Boundary terms in a cluster bound for the infinite-U Hubbard model on the square-octagon lattice at n = 3/4

Spin-½ electrons move on an infinite two-dimensional lattice with sites A, B, C and D in each cell, and the operators c are projected so that no site is doubly occupied. Each cell's bonds, with the far end's cell offset in brackets, are of two types:
  α (in squares): A–B, A–D, B–C, C–D
  β (between squares): A–C(1,0), B–D(0,1)
Each site has three bonds.

  H = −Σ_bonds t T_ij,

with T_ij = Σ_σ (c†_iσ c_jσ + h.c.) and n_i = n_i↑ + n_i↓. Here t = 1. There are n = 3/4 electrons per site, or 3 per cell, and e is the ground-state energy per site.

Take the cluster A01 B10 A11 B11 C11 D11 D12, with sites numbered 1 to 7 in that order. Sites are named by position, so B10 is site B of cell (1,0). Which equalities between the means of equivalent operators raise its lower bound on e most, once the weights of H's own terms are optimized?

Bounds are rounded outwards (lower ones down, upper ones up). Gaps and percentages come from the printed numbers.

Averaging a ground state over the lattice's symmetries keeps its energy and gives equivalent terms equal means. All sites are equivalent. So if a cluster operator h has the same total coefficient, for each type of term, as one cell of H − μ Σ n_i, then 4e − 3μ = ⟨h⟩, which is at least the lowest level λ of h over all sectors of particle number and Sᶻ. Each bound has its own best μ, and a cluster's means refer to a mixture of the lowest states of h with the right density. The cluster has the bonds α 34 36 45 56, β 15 26 47. Equal weights give
  h = −(T_34 + T_36 + T_45 + T_56) − (2/3)(T_15 + T_26 + T_47) − μ[(4/7)(n_1 + n_2 + n_3 + n_4 + n_5 + n_6 + n_7)],
and e ≥ −0.7465 at μ ≈ 1.93. The largest sector has 210 states. Some of the means that should agree are (uncertified)
  T_15 0.304, T_26 0.331;
  n_1 0.937, n_2 0.929, n_3 0.647, n_4 0.596, n_5 0.616.
The optimized weights, at μ = 1.82, round to
  h = −1.67(T_34 + T_36)/2 − 2.33(T_45 + T_56)/2 − 0.75 T_15 − 1.25(T_26 + T_47)/2 − 0.31 n_1 − 0.59(n_2 + n_7)/2 − 0.96 n_3 − 3.43(n_4 + n_6)/2 − 1.99 n_5.
With 0, 1, 2, … electrons the lowest levels are about 0.00, −3.87, −6.36, −7.36, −7.84, −8.014, −8.013, −7.28. The proved minimum gives e ≥ [−8.0137 + 1.82 × 3]/4 ≥ −0.6385. A separate certificate, not shown, has less rounded coefficients, and its own minimum over all particle numbers gives −0.6384.

Upper bounds come from trial states. Uncorrelated sites, filled at random, have energy 0. A Fermi sea with one fixed spin direction on each site (a net spin of 0.38 per site) gives e ≤ −0.5771. Separate strips holding 11/12 of the bonds, in matrix-product states of bond dimension 50, give e ≤ −0.5585. A gap is the distance from a lower bound to −0.5771, relative to the energy 0.5771 gained over the uncorrelated sites.

If operators F and G are equivalent in the lattice, a multiple of F − G may be added to h, and the best one forces ⟨F⟩ = ⟨G⟩. Below, operators are averaged over the permutations generated by (2 7)(4 6). We write S_i for the spin at i and S_ij = ½ c†_i σ c_j + h.c. (σ being the Pauli matrices). For the five types of operator whose means disagree most, among simple ones on up to three orbitals, imposing just the most violated relation gives
  S_1·S_3 − S_2·S_4, with mean 0.167: e ≥ −0.6384;
  n_4 S_1·S_3 − n_3 S_2·S_4, with mean 0.138: e ≥ −0.6384;
  n_2 S_1·S_3 − n_1 S_2·S_4, with mean 0.119: e ≥ −0.6384;
  S_3·S_15 − S_4·S_26, with mean 0.111: e ≥ −0.6383;
  n_5 S_1·S_3 − n_4 S_6·S_7, with mean 0.109: e ≥ −0.6384.
Each step below makes such trials and keeps the best, reoptimizing all coefficients. An arrow is a translation, and ~ another symmetry.
step | F | G | their sites | ⟨F⟩, ⟨G⟩ before | both after | lower bound | its rise as a share of the starting gap
1 | S_3·S_15 | S_4·S_26 | A11 A01 C11 ~ B11 B10 D11 | 0.052, −0.059 | 0.031 | −0.6383 | 0.2%
2 | n_3 T_14 | n_4 T_23 | A11 A01 B11 ~ B11 B10 A11 | 0.056, −0.148 | −0.031 | −0.6379 | 0.7%
3 | n_2 T_35 | n_1 T_46 | B10 A11 C11 ~ A01 B11 D11 | 0.023, −0.084 | −0.067 | −0.6344 | 5.7%
4 | n_3 S_4·S_6 | n_4 S_3·S_5 | A11 B11 D11 ~ B11 A11 C11 | 0.042, −0.016 | −0.004 | −0.6324 | 3.3%
5 | S_1·S_5 | S_2·S_6 | A01 C11 ~ B10 D11 | 0.014, −0.116 | −0.069 | −0.6319 | 0.8%
6 | T_46 | T_35 | B11 D11 ~ A11 C11 | −0.004, −0.073 | 0.041 | −0.6301 | 2.9%
7 | T_25 | T_23 | B10 C11 ~ B10 A11 | −0.045, −0.125 | −0.039 | −0.6299 | 0.3%
8 | n_3 T_24 | n_4 T_13 | A11 B10 B11 ~ B11 A01 A11 | −0.125, −0.169 | −0.127 | −0.6298 | 0.2%
9 | n_2 S_1·S_4 | n_1 S_2·S_3 | B10 A01 B11 ~ A01 B10 A11 | 0.013, −0.032 | −0.019 | −0.6297 | 0.2%
10 | S_4·S_57 | S_4·S_37 | B11 C11 D12 ~ B11 A11 D12 | −0.139, −0.164 | −0.148 | −0.6276 | 3.4%
11 | S_3·S_4 | S_4·S_5 | A11 B11 ~ B11 C11 | −0.030, −0.049 | −0.057 | −0.6274 | 0.3%
12 | n_4 S_3·S_7 | n_4 S_5·S_7 | B11 A11 D12 ~ B11 C11 D12 | 0.015, −0.015 | 0.015 | −0.6273 | 0.2%

At step 10 the largest mismatch, 0.026 between S_2·S_34 and S_2·S_45, would have gained 0.0002, against 0.0021 for the one kept.

Optimizing the weights of H's terms imposes 6 relations and gives −0.6384. Whole families add to that:
family | more relations | lower bound | share of that gap closed
+ S_k·S_ij | 31 | −0.6271 | 18%
+ n_k T_ij | 31 | −0.6288 | 16%
+ n_k S_i·S_j | 31 | −0.6294 | 15%
+ n_k n_i n_j | 11 | −0.6354 | 4.9%
+ n_i n_j | 6 | −0.6355 | 4.7%
+ S_i·S_j | 6 | −0.6361 | 3.8%
+ T_ij | 4 | −0.6363 | 3.4%
+ the families on up to two orbitals together | 16 | −0.6315 | 11%
+ the families on up to three orbitals together | 120 | −0.6245 | 23%
The single families' largest mismatches at the optimized weights are S_3·S_15 0.052 against S_4·S_26 −0.059; n_2 T_35 0.003 against n_1 T_46 −0.086; n_4 S_1·S_3 0.033 against n_3 S_2·S_4 −0.105; n_2 n_5 n_7 0.389 against n_2 n_3 n_7 0.357; n_2 n_5 0.544 against n_2 n_3 0.528; S_1·S_3 0.053 against S_2·S_4 −0.114; T_35 0.061 against T_46 −0.019.
The last row took 32 s from a warm start, and the twelve chosen relations reach 80% of its gain over their starting point.

The gap 0.0474 of the best bound splits among the terms of H by the difference of their uncertified means:
term | coefficient per site | mean in the bound | in the best trial state | part of the gap
T_ij on α bonds | −1 | 0.3926 | 0.4247 | −0.032
T_ij on β bonds | −0.5 | 0.4636 | 0.3049 | 0.079

Result: −0.6245 ≤ e ≤ −0.5771, a gap of 8.2%. The lower bound comes from adding the families on up to three orbitals together, by a separate certificate that is not shown.